Extinction rate of a population with one-way infection, pair annihilation and coalescence

Each site of an infinite chain is empty (0) or holds a particle (1). Strings of adjacent sites change as follows:
1 → 0 at rate 1
10 → 11 at rate 1
11 → 00 at rate 0.5
11 → 10 and 11 → 01 at rate 1 each
Bound the gap α above the empty state: the supremum of the rates at which the mean particle number decays exponentially from every finite start.

Bounds are rounded outwards (lower ones down, upper ones up). The percentage width comes from the printed bounds.

Let [w] count the occurrences of a pattern w, with * for any site, and let a prime denote the expected rate of change. Empty sites can be eliminated, as in [10] = [1] − [11]. Then
[1]′ = −4[11]
[11]′ = [1] − 5.5[11] + [1*1] − 4[111]
[111]′ = [11] + [1*1] − 10[111] + [1*11] − 4[1111]

Lower bounds. These equations need not close. It is enough to find a combination F, at least a multiple of the particle number, with F′ ≤ −γF in every finite configuration; then α ≥ γ.
- F = [1] has F′ = −4[11]. On the configurations 1, 11, 101, 111, 1001, 1011, 1101, 1111, −F′/F is 0, 2.00, 0, 2.67, 0, 1.33, 1.33, 3.00. In general −F′ = 4[11] ≥ 0, which does not show decay.
- F = 2[1] − [11] = [1] + [01] has F′ = −[1] − 2.5[11] − [1*1] + 4[111]. On the configurations 1, 11, 101, 111, 1001, 1011, 1101, 1111, −F′/F is 0.50, 1.50, 0.75, 1.25, 0.50, 1.30, 1.30, 1.10. In general −F′ − 0.5F = 3[011] + [101] ≥ 0, so α ≥ 0.5.
- F = 4[1] − 3[11] + [111] = 2[1] + [01] + [010] has F′ = −3[1] + 1.5[11] − 2[1*1] + 2[111] + [1*11] − 4[1111]. On the configurations 1, 11, 101, 111, 1001, 1011, 1101, 1111, −F′/F is 0.75, 0.90, 1.00, 0.86, 0.75, 0.94, 1.06, 1.17. In general −F′ − 0.75F = 0.375[11] + [101] + 0.375[0110] + [1010] + 2.625[1111] ≥ 0, so α ≥ 0.75.

Upper bounds. Ending the process once its particles span more than 3 sites only speeds the decay. The shapes 1, 11, 101, 111 then have the generator G = [[−2,1,0,0], [4,−5.5,0,1], [2,0,−4,1], [1,4,3,−9]]. The vector f = (24, 26, 23, 24) has −Gf = (22, 23, 20, 19) ≤ 0.917f, so α ≤ 0.917. Widths 2, 4, 6, 9, 12 with f optimized give 1.10, 0.847, 0.8163, 0.81091, 0.810589 (the last in 4 s).

An F with F′ ≥ −γF likewise gives α ≤ γ. Linear programs over the patterns up to each length, verified in integers, give:
length | α ≥ | α ≤ | seconds
1 | none | 4.00 | 0.2
2 | 0.500 | 1.65 | 0.2
3 | 0.791 | 1.03 | 0.2
4 | 0.8071 | 0.873 | 0.2
5 | 0.81015 | 0.832 | 0.3
6 | 0.810500 | 0.8183 | 0.4
8 | 0.810560 | 0.8117 | 5

So 0.810560 ≤ α ≤ 0.810589, a width of 0.0036% of the upper bound. Of the lengths tried, 2 is the first to prove exponential extinction.